Sharing out the kinetic energy in Li₂H₆¹¹⁺ as a staggered trigonal dumbbell

Nucleus 1 (charge 3) is at (0,0,0.48); nucleus 2 (charge 3) is at (0,0,−0.48); nuclei 3–5 (charge 1) are at height z = 0.96, 0.72 from the z axis, at azimuths 0°, 120° and 240°; nuclei 6–8 (charge 1) are at height z = −0.96, 0.72 from the z axis, at azimuths 60°, 180° and 300°. They are held fixed. An electron in ℝ³, at distances r₁, …, r₈ from them, has H = −½Δ − 3/r₁ − 3/r₂ − 1/r₃ − … − 1/r₈ in atomic units. How well do fragments of fewer than 8 nuclei bound its ground energy E from below?

Bounds are rounded outwards (lower ones down, upper ones up). Gaps, and the percentages of them closed, come from the printed bounds.

The point group D₃d makes the sites within {1,2} and {3–8} equivalent. The distances are
site | to 1 | to 2 | to 3 | to 4 | to 5 | to 6 | to 7 | to 8
1 | 0 | 0.96 | 0.865 | 0.865 | 0.865 | 1.61 | 1.61 | 1.61
3 | 0.865 | 1.61 | 0 | 1.25 | 1.25 | 2.05 | 2.4 | 2.05

If H is an average of Hamiltonians with charges on fewer sites, E is at least the average of their ground energies, since H's ground state is a trial state for each of these fragments. If each fragment's weight is shared among its images under D₃d, it's enough to match the total charges 6 on {1,2} and 6 on {3–8}. Single atoms do best with charge 12 each and the weights 1/2 and 1/2, which gives E ≥ −72. For more sites, a search with linear programs picks weights, and charges in steps of 0.5. Beyond pairs it skips some sets of sites, favouring the most spread out. Pairs are certified in spheroidal coordinates, larger fragments by Birman–Schwinger.

With nearest-neighbour pairs:
−½Δ − 6/r₁ − 6/r₃ (sites 0.865 apart) ≥ −25.71, weight 1
Its images average to H, so E ≥ −25.71.

With all pairs:
−½Δ − 6/r₁ − 6/r₆ (sites 1.61 apart) ≥ −21.76, weight 1
Its images average to H, so E ≥ −21.76.

With triples:
−½Δ − 3.5/r₁ − 4/r₂ − 4/r₃ (sites 0.96, 0.865, 1.61 apart) ≥ −15.88, weight 1/4
−½Δ − 4/r₁ − 4.5/r₂ − 4/r₃ ≥ −18.06, weight 1/4
−½Δ − 4/r₁ − 4/r₆ − 4/r₇ (sites 1.61, 1.61, 1.25 apart) ≥ −14.22, weight 1/2
The charges add up: (1/4)(7.5) + (1/4)(8.5) + (1/2)(4) = 6 on {1,2}; (1/4)(4) + (1/4)(4) + (1/2)(8) = 6 on {3–8}. So E ≥ −(1/4)(15.88) − (1/4)(18.06) − (1/2)(14.22) ≥ −15.60.

With quadruples:
−½Δ − 3/r₁ − 3/r₂ − 3/r₃ − 3/r₇ (sites 0.96, 0.865, 1.61, 1.61, 0.865, 2.4 apart) ≥ −13.77, weight 1
Its images average to H, so E ≥ −13.77.

All 8 nuclei together, with 16 Sturmian shells each, give −13.568 ≤ E ≤ −13.535 in 3.3 s. Gaps are measured from −13.535.
fragments | site sets tried | lower | gap/(−E) | previous gap closed | added time
atoms | 2 | −72 | 432% | – | –
nearest-neighbour pairs | 1 | −25.71 | 90% | 79% | 70 ms
all pairs | 6 | −21.76 | 61% | 32% | 0.3 s
triples | 6 | −15.60 | 15% | 75% | 16 s
quadruples | 9 | −13.77 | 1.7% | 89% | 25 s
About 11% of the last gap is slack in the fragments' own floors, judging by uncertified energies.

By weight, the chosen pairs are 1.61 apart, against 1.53 over all 28 pairs. Searching again without one pair and its equivalents takes −21.76 to −22.64 for {1,6}. The pair bound lets each fragment choose its own state, with these uncertified moments:
state | ⟨−½Δ⟩ | ⟨1/r⟩ at 1,2 | ⟨1/r⟩ at 3–8
{1,6}, charges 6, 6 | 17.8 | 3.30 | 3.30
all 8 | 4.5 | 2.14 | 0.870
On average they pay 17.8 of kinetic energy for 39.6 of attraction, where the real state pays 4.5 for 18.0.

The nuclei repel by at least 50.34, so the −25.71 from nearest-neighbour pairs, unlike the atoms' bound, puts this geometry above −4.5, the energy of Li²⁺ and 7 distant bare nuclei.